Ground state of a quantum graph with one independent loop and eight Dirichlet ends

The wires are AB, AC, AD, CE, DF, DG, EI, GH, HI, IJ, JK, JM, KL, KN, BO, BO, CO, EO, FO, FO, GO, HO of length 1. On each, the Hamiltonian is −d²/dx². At an end marked O, ψ = 0. At the vertices A to N, ψ is continuous and its outgoing slopes add up to zero. Bound the lowest level λ₁.

Bounds are rounded outwards (lower ones down, upper ones up), and the tabulated energies are rounded up. Gaps come from the printed bounds.

The total length is 22, and cutting IJ, JK, JM, KL or KN would isolate a part from O, so rearrangement onto an interval with one free end gives λ₁ ≥ π²/1936 ≥ 0.00509.

The torsion function w solves −w″ = 1. Its vertex values, named after the vertices, obey Σ(own − neighbour's)/ℓ = Σℓ/2, summed over a vertex's wires, of lengths ℓ:

6A − 2B − 2C − 2D = 3
−2A + 6B = 3
−2A + 6C − 2E = 3
−2A + 6D − 2F − 2G = 3
−2C + 6E − 2I = 3
−2D + 6F = 3
−2D + 6G − 2H = 3
−2G + 6H − 2I = 3
−2E − 2H + 6I − 2J = 3
−2I + 6J − 2K − 2M = 3
−2J + 6K − 2L − 2N = 3
−2K + 2L = 1
−2J + 2M = 1
−2K + 2N = 1

So (A, B, C, D, E, F, G, H, I, J, K, L, M, N) = (105, 54, 99, 105, 135, 54, 99, 135, 249, 420, 515, 534, 439, 534)/38.

wire | ℓ | w, with x from the first end | maximum | ∫w | ∫w²
AB | 1 | 105/38 − 16x/19 − x²/2 | 105/38 at A | 2.175 | 4.9
AC | 1 | 105/38 + 13x/38 − x²/2 | 2.822 at x = 13/38 | 2.768 | 7.7
AD | 1 | 105/38 + x/2 − x²/2 | 2.888 at x = 1/2 | 2.846 | 8.1
CE | 1 | 99/38 + 55x/38 − x²/2 | 135/38 at E | 3.162 | 10.1
DF | 1 | 105/38 − 16x/19 − x²/2 | 105/38 at D | 2.175 | 4.9
DG | 1 | 105/38 + 13x/38 − x²/2 | 2.822 at x = 13/38 | 2.768 | 7.7
EI | 1 | 135/38 + 7x/2 − x²/2 | 249/38 at I | 5.136 | 27.1
GH | 1 | 99/38 + 55x/38 − x²/2 | 135/38 at H | 3.162 | 10.1
HI | 1 | 135/38 + 7x/2 − x²/2 | 249/38 at I | 5.136 | 27.1
IJ | 1 | 249/38 + 5x − x²/2 | 210/19 at J | 8.886 | 80.6
JK | 1 | 210/19 + 3x − x²/2 | 515/38 at K | 12.386 | 153.9
JM | 1 | 210/19 + x − x²/2 | 439/38 at M | 11.386 | 129.7
KL | 1 | 515/38 + x − x²/2 | 267/19 at L | 13.886 | 192.8
KN | 1 | 515/38 + x − x²/2 | 267/19 at N | 13.886 | 192.8
BO | 1 | 27/19 − 35x/38 − x²/2 | 27/19 at B | 0.794 | 0.8
BO | 1 | 27/19 − 35x/38 − x²/2 | 27/19 at B | 0.794 | 0.8
CO | 1 | 99/38 − 40x/19 − x²/2 | 99/38 at C | 1.386 | 2.5
EO | 1 | 135/38 − 58x/19 − x²/2 | 135/38 at E | 1.860 | 4.5
FO | 1 | 27/19 − 35x/38 − x²/2 | 27/19 at F | 0.794 | 0.8
FO | 1 | 27/19 − 35x/38 − x²/2 | 27/19 at F | 0.794 | 0.8
GO | 1 | 99/38 − 40x/19 − x²/2 | 99/38 at G | 1.386 | 2.5
HO | 1 | 135/38 − 58x/19 − x²/2 | 135/38 at H | 1.860 | 4.5

For a positive function, the least value of −w″/w is a lower bound (Barta), so λ₁ ≥ 1/max w ≥ 0.07116. As a trial state, w gives λ₁ ≤ ∫w/∫w² ≈ 99.43/874.7, at most 0.1137.

Grounding one more vertex (ψ = 0 there) gives a lowest level of at most λ₂. The new torsion function peaks at 13.65 for A, 13.96 for B, 13.33 for C, 13.65 for D, 11.83 for E, 13.96 for F, 13.33 for G, 11.83 for H, 15/2 for I, 3 for J, 2.813 for K, 4.866 for L, 6.603 for M and 4.866 for N. With K grounded it has A = 255/107, B = 277/214, C = 211/107, D = 255/107, E = 435/214, F = 277/214, G = 211/107, H = 435/214, I = 281/107, J = 495/214, L = 1/2, M = 301/107, N = 1/2 and peaks at M, so Barta gives λ₂ ≥ 0.355.

With more digits, the energy of w is 99.425/874.74 ≈ 0.11366, and its variance is 22/874.74 − 0.11366² ≈ 0.01223. Temple's bound is 0.11366 − 0.01223/(0.355 − 0.11366), so λ₁ ≥ 0.0629, no better than Barta's 0.07116. Each further step solves −v″ = w and replaces w by v. The table gives its energy and variance, and Temple's bound both with λ₂ ≥ 0.355 and with λ₂ ≥ 0.552, which an exact count of levels proves.

step | upper | variance | lower, with 0.355 | with 0.552 | smaller gap/upper | time so far
1 | 0.11367 | 0.01223 | 0.0629 | 0.0857 | 25% | <1 ms
2 | 0.09546 | 0.000252 | 0.09448 | 0.09490 | 0.59% | 4 ms
3 | 0.0949296 | 7.3×10⁻⁶ | 0.094901 | 0.094913 | 0.017% | 8 ms
4 | 0.09491420 | 2.14×10⁻⁷ | 0.09491337 | 0.09491373 | 0.00050% | 10 ms